Bound states of a tree with seven attractive vertices and one lead

The wires are AB, AC, AD, BE, EG, FH, FI, GJ, HK, IL, KM of length 1; EF of length 2. A half-infinite lead starts at H. A continuous ψ has the energy ∫ψ′² + Σαψ(vertex)², with α = −1 at E, J and K; α = −1/2 at A, C, G and M; α = 0 at D; α = 1 at B, H and I; α = 3 at F and L. Count the levels λ = −κ² below the continuum, and bound them.

Bounds on λ and κ are rounded outwards (lower ones down, upper ones up), and for the supersolution κ coth κℓ is rounded down and κ/sinh κℓ up. Percentages and factors come from the printed bounds, and are rounded up.

For given vertex values, named after the vertices, the least energy is approached with ψ linear on the wires and nearly constant on the leads:

5A²/2 + 3B² + C²/2 + D² + 3E²/2 + 11F²/2 + 3G²/2 + 3H² + 3I² + K² + 4L² + M²/2 − 2AB − 2AC − 2AD − 2BE − EF − 2EG − 2FH − 2FI − 2GJ − 2HK − 2IL − 2KM
= (1/2)(C − 2A)² + (D − A)² − (1/2)(A + 2B)² + 5(B − E/5)² + 4(L − I/4)² + (11/4)(I − 4F/11)² + (1/2)(M − 2K)² − (K + H)² + 4(H − F/4)² + (215/44)(F − 22E/215)² + (537/430)(E − 430G/537)² + (751/1074)(G − 1074J/751)² − (1074/751)J².

With three negative squares, there are exactly three negative levels.

Cutting every wire at its midpoint lowers all levels, and forcing ψ = 0 at a vertex's neighbours raises the lowest. Either way, each attractive vertex is left at the centre of a star, whose κ solves one equation.

vertex | cut star | pinned star
A | κ[3 tanh(κ/2)] = 1/2, κ ≤ 0.586 | unbound: Σ1/ℓ = 3 ≥ 1/2
C, M | κ[tanh(κ/2)] = 1/2, κ ≤ 1.044 | unbound: Σ1/ℓ = 1 ≥ 1/2
E | κ[2 tanh(κ/2) + tanh(κ)] = 1, κ ≤ 0.745 | unbound: Σ1/ℓ = 5/2 ≥ 1
G | κ[2 tanh(κ/2)] = 1/2, κ ≤ 0.723 | unbound: Σ1/ℓ = 2 ≥ 1/2
J | κ[tanh(κ/2)] = 1, κ ≤ 1.544 | unbound: Σ1/ℓ = 1 ≥ 1
K | κ[2 tanh(κ/2)] = 1, κ ≤ 1.044 | unbound: Σ1/ℓ = 2 ≥ 1

So λ₁ ≥ −2.39. No pinned star binds, though the network does.

For given vertex values, the least energy plus κ²∫ψ² is a quadratic form. Its matrix Q has the diagonal α + κ×(leads) + Σκ coth κℓ and the off-diagonals −κ/sinh κℓ. At κ = 1.08, (κ coth κℓ, κ/sinh κℓ) is (1.361, 0.830) for ℓ = 1; (1.109, 0.253) for ℓ = 2. Rounded down and applied to (2, 3, 2, 2, 8, 1, 23, 1, 1, 53, 1, 1, 1), Q gives

A: 3.583×2 − 0.830×(3 + 2 + 2) = 1.356
B: 3.722×3 − 0.830×(2 + 8) = 2.866
C: 0.861×2 − 0.830×2 = 0.062
D: 1.361×2 − 0.830×2 = 1.062
E: 2.831×8 − 0.830×(3 + 23) − 0.253×1 = 0.815
F: 6.831×1 − 0.253×8 − 0.830×(1 + 1) = 3.147
G: 2.222×23 − 0.830×(8 + 53) = 0.476
H: 4.802×1 − 0.830×(1 + 1) = 3.142
I: 3.722×1 − 0.830×(1 + 1) = 2.062
J: 0.361×53 − 0.830×23 = 0.043
K: 1.722×1 − 0.830×(1 + 1) = 0.062
L: 4.361×1 − 0.830×1 = 3.531
M: 0.861×1 − 0.830×1 = 0.031

Such a positive vector with no negative row (a supersolution) makes Q positive semidefinite, so λ₁ ≥ −1.1664. In general Q has one negative pivot for each level below −κ². Take the pivots from A to M.

At κ = 1.071 they are 3.57, 3.52, 0.651, 1.09, 2.61, 6.79, 1.95, 4.68, 3.61, 0.00055, 1.56, 4.16, 0.413, and at 1.07 the negative one is J's −0.00061, so −1.1471 ≤ λ₁ ≤ −1.1449.
At κ = 0.778 they are 3.08, 3.12, 0.405, 0.699, 1.94, 6.18, 1.46, 4.03, 3.25, −0.368, 1.18, 3.94, 0.0013, and at 0.777 the negative ones are J's −0.37 and M's −0.00020, so −0.6053 ≤ λ₂ ≤ −0.6037.
At κ = 0.51 they are 2.76, 2.84, 0.213, 0.064, −0.045, 9.80, 13.8, 3.53, 3.01, 0.016, 0.891, 3.75, −0.445, and at 0.509 the negative ones are E's −0.15, J's −0.051 and M's −0.42, so −0.2601 ≤ λ₃ ≤ −0.2590.

Against those upper bounds, κ² of the deepest cut stars overstates the binding energies by at most a factor of 2.1, 81% and a factor of 4.3, and the supersolution, with κ set just above the numerical ground state's, overstates the first by at most 1.9%.